Bounds on the magnetization of the Hubbard model on a chain with four-rings and four sites per cell at n = 1

Spin-½ electrons move on an infinite one-dimensional lattice with sites A, B, C and D in each cell. Each cell's bonds, with the far end's cell offset in brackets, are of three types:
  α: A–B, A–D
  β: B–C, C–D
  γ: A–A(1)
Coordination numbers are 4 for A, and 2 for B, C and D.

  H = −Σ_bonds t T_ij + Σ_sites (U/2) q_i²,

with T_ij = Σ_σ (c†_iσ c_jσ + h.c.) and q_i = n_i − 1. Here t = 1 and U = 4. There is n = 1 electron per site. Let m be twice the total Sᶻ per site, and e(m) the lowest energy per site at that m. How large can m be in a ground state, with and without a field term −b m?

Bounds are rounded outwards (lower ones down, upper ones up), and the lines' intercepts down; a tiny safety margin can shift even round values. Percentages come from the printed numbers, and the percentage of saturation is rounded up.

Lower bounds come from Anderson's argument. In a symmetry-averaged state equivalent terms have equal means, so one cell of H − 2bSᶻ has the same mean as any cluster operator h with the same total coefficient for each type of term. That mean is at least the lowest level of h over all particle numbers. The equivalent sites are B ~ D. The coefficients are optimized on the sites A0 B0 C0 A1, and then on A0 B0 C0 D0 A1 B1 C1 D1, in 4 s a point. Sites are named by position, so B1 is site B of cell 1. Upper bounds are from matrix-product states of bond dimension up to 56. The gap between the two is given relative to the energy 0.606 that the lowest trial state gains over uncorrelated sites, filled at random so as to minimize just the on-site terms. These have energy 0.

At m = 1/4, with sites numbered from 1 as listed, the coefficients on four sites, at b = 0.67, round to
  h = −2 T_12 − 2 T_23 − T_14 + 2.34 q_1² − 0.34 q_4² + 4 q_2² + 2 q_3² − 0.95 Sᶻ_1 − 0.39 Sᶻ_4 − 2.68 Sᶻ_2 − 1.34 Sᶻ_3.
With 0, 1, 2, … electrons the lowest levels are about 8.00, 0.82, −2.27, −4.245, −4.247, −4.245, −2.27, 0.82, 8.00. The proved minimum gives e ≥ [−4.2471 + 0.67]/4 ≥ −0.895. A separate certificate, not shown, has less rounded coefficients, and its own minimum over all particle numbers gives −0.894.

At m = 5/6, the coefficients on four sites, at b = 1.8, round to
  h = −2 T_12 − 2 T_23 − T_14 + 2.29 q_1² − 0.29 q_4² + 4 q_2² + 2 q_3² − 2.3 Sᶻ_1 − 1.3 Sᶻ_4 − 7.2 Sᶻ_2 − 3.6 Sᶻ_3.
The levels are about 8.00, −1.08, −4.85, −7.194, −7.200, −7.194, −4.85, −1.08, 8.00. The proved minimum gives e ≥ [−7.2001 + 1.8 × 10/3]/4 ≥ −0.301. A separate certificate with less rounded coefficients gives −0.300.

The table's other lower bounds, including all those on 8 sites, come from separate certificates that are not shown. Unless stated otherwise, what follows uses the better lower bound in each row. Full polarization is m = 1. Each certificate holds at every m, as a line of slope b below e(m).
m | lower bound, 4 sites | lower bound, 8 sites | upper bound | gap | the better bound's line
0 | −1.030 | −0.733 | −0.606 | 21% | −0.733
1/4 | −0.894 | −0.727 | −0.589 | 23% | −0.734 + 0.027m
1/2 | −0.714 | −0.604 | −0.512 | 15% | −0.955 + 0.701m
2/3 | −0.579 | −0.487 | −0.377 | 18% | −0.955 + 0.702m
3/4 | −0.450 | −0.429 | −0.304 | 21% | −0.961 + 0.709m
5/6 | −0.300 | −0.286 | −0.218 | 11% | −1.714 + 1.713m
The fully polarized state is a single product state, with e(1) = 0 exactly.

Without a field, no line may lie above a trial energy at the ground state's m. Here the state with m = 0 reaches −0.606, so m ≤ (−0.606 + 0.955)/0.702 ≤ 0.50. That is 50% of saturation at most. The lattice is bipartite with equal sublattices and half filled, so by Lieb's theorem finite periodic samples of even length have singlet ground states. By convexity and spin reversal e(0) is the minimum, so full polarization costs at least 0.000 + 0.606 = 0.606 and at most 0.000 + 0.733 = 0.733 per site. To beat the state with m = 5/6, saturation needs b ≥ (0.000 + 0.218)/(1/6) ≥ 1.308.

In a field, m minimizes e − bm. A line a + sm and a trial value Φ of e − bm then require a + (s − b)m ≤ Φ.
  At b = 0.3 the state with m = 1/4 reaches −0.664, so m ≤ (−0.664 + 0.955)/(0.702 − 0.3) ≤ 0.73.
  At b = 0.7 the state with m = 1/2 reaches −0.862, so m ≥ (−0.862 + 0.734)/(0.027 − 0.7) ≥ 0.19 and m ≤ (−0.862 + 1.714)/(1.713 − 0.7) ≤ 0.85.
  At b = 1 the state with m = 3/4 reaches −1.054, so m ≥ (−1.054 + 0.955)/(0.702 − 1) ≥ 0.33 and m ≤ (−1.054 + 1.714)/(1.713 − 1) ≤ 0.93.
  At b = 1.4 the state with m = 1 reaches −1.400, so m ≥ (−1.400 + 0.955)/(0.702 − 1.4) ≥ 0.63.

Convexity also brackets the field that holds a given m between chords (lower limits under 0.01 are left out):
  m = 1/4: b ≤ (−0.377 + 0.727)/(5/12) ≤ 0.84
  m = 1/2: b ≤ (−0.218 + 0.604)/(1/3) ≤ 1.16
  m = 2/3: b ≥ (−0.487 + 0.589)/(5/12) ≥ 0.24 and b ≤ (0.000 + 0.487)/(1/3) ≤ 1.47
  m = 3/4: b ≥ (−0.429 + 0.512)/0.25 ≥ 0.33 and b ≤ (0.000 + 0.429)/0.25 ≤ 1.72
  m = 5/6: b ≥ (−0.286 + 0.512)/(1/3) ≥ 0.67 and b ≤ (0.000 + 0.286)/(1/6) ≤ 1.72